A strict-correlation bound on the ground state of three electrons hopping on 8 sites in a row

A finite lattice model has three spin-polarized electrons, at most one per site. The sites are at A 0, B 1, C 2, D 3, E 4, F 5, G 6, H 7. The Coulomb pair energy 60/r is rounded to w = 60, 30, 20, 15, 12, 10, 9 at distances r = 1, 2, 3, 4, 5, 6, 7. With n_i counting the particles on site i, the Hamiltonian is Ĥ = T + W, where W is the total repulsion and T hops with amplitude −t = −20 along the bonds AB, BC, CD, DE, EF, FG, GH. E₀ is its lowest eigenvalue.

Bounds are rounded outwards (lower ones down, upper ones up). Gaps come from the printed numbers.

The pair energies are
   B  C  D  E  F  G  H
A 60 30 20 15 12 10  9
B    60 30 20 15 12 10
C       60 30 20 15 12
D          60 30 20 15
E             60 30 20
F                60 30
G                   60

Upper bounds. Without hopping, a best configuration (list of occupied sites) is ADH, with repulsion 20 + 9 + 15 = 44, so E₀ ≤ 44. A trial vector from diagonalizing 56 states gives E₀ ≤ −25.30, with ⟨n⟩ = A 0.51, B 0.42, C 0.18, D 0.40, E 0.40, F 0.18, G 0.42, H 0.51 (rounding makes them total 3.02). Gaps are relative to the 69.30 that hopping gains.

Lower bounds. For any potential u, Ĥ = (T + Σ u_i n_i) + (W − Σ u_i n_i). The first part describes free fermions, and is at least the sum of its lowest filled levels, which are rounded down here. The second is classical, and is at least its minimum over the 56 configurations.
1. Take u = 0. The filled levels sum to −37.59 − 30.65 − 20.00 = −88.24. The classical minimum is 44, at ADH (tied with AEH). So E₀ ≥ −44.24 (gap 27%).
2. Take the mean field of the trial occupations, Σ_{j≠i} w_ij ⟨n_j⟩, rounded and shifted: u = (0, 18, 37, 23, 23, 37, 18, 0). The filled levels sum to −17.10 − 15.88 − 5.11 = −38.09. The classical minimum is 62 − 74 = −12, at ACF (tied with CFH). So E₀ ≥ −50.09 (gap 36%).
3. Maximize over u, which is Kohn–Sham theory with the strictly correlated functional, and round: u = (0, 12, 19, 14, 14, 19, 12, 0). The filled levels sum to −23.98 − 20.28 − 11.75 = −56.01. The classical minimum is 62 − 38 = 24, at ACF (tied with ACG, ADG, BDG, BEG, BEH, BFH and CFH). So E₀ ≥ −32.01 (gap 9.7%).

Before u is rounded, mixtures of the free ground states and of the classical minima share one density, A 0.49, B 0.41, C 0.22, D 0.38, E 0.38, F 0.22, G 0.41, H 0.49 (uncertified). The determinant of the filled levels is itself a trial state, with energy at most −23.5. The gap of 6.71 has two sources: the trial vector lies 1.19 above step 3's sum of levels and 5.52 above its classical minimum. Eight of the vector's likeliest configurations are
configuration | repulsion W | Σu | W − Σu above its minimum | probability
ADG | 20 + 10 + 20 = 50 | 26 | 0 | 0.098
BEH | 20 + 10 + 20 = 50 | 26 | 0 | 0.098
ADH | 20 + 9 + 15 = 44 | 14 | 6 | 0.092
AEH | 15 + 9 + 20 = 44 | 14 | 6 | 0.092
BDG | 30 + 12 + 20 = 62 | 38 | 0 | 0.073
BEG | 20 + 12 + 30 = 62 | 38 | 0 | 0.073
AEG | 15 + 10 + 30 = 55 | 26 | 5 | 0.072
BDH | 30 + 10 + 15 = 55 | 26 | 5 | 0.072

Changing the hopping, with u optimized anew and each gap relative to that hopping's gain:
t | E₀ ≥, with u = 0 | E₀ ≥, best u | E₀ ≤ | gap
1 | 39.5 | 42.501 | 42.628 | 9.3%
3 | 30.7 | 37.14 | 38.15 | 17%
10 | −0.2 | 10.17 | 14.61 | 15%
20 | −44.3 | −32.01 | −25.30 | 9.7%
30 | −88.4 | −74.92 | −67.36 | 6.8%
100 | −397.2 | −381.27 | −372.32 | 2.1%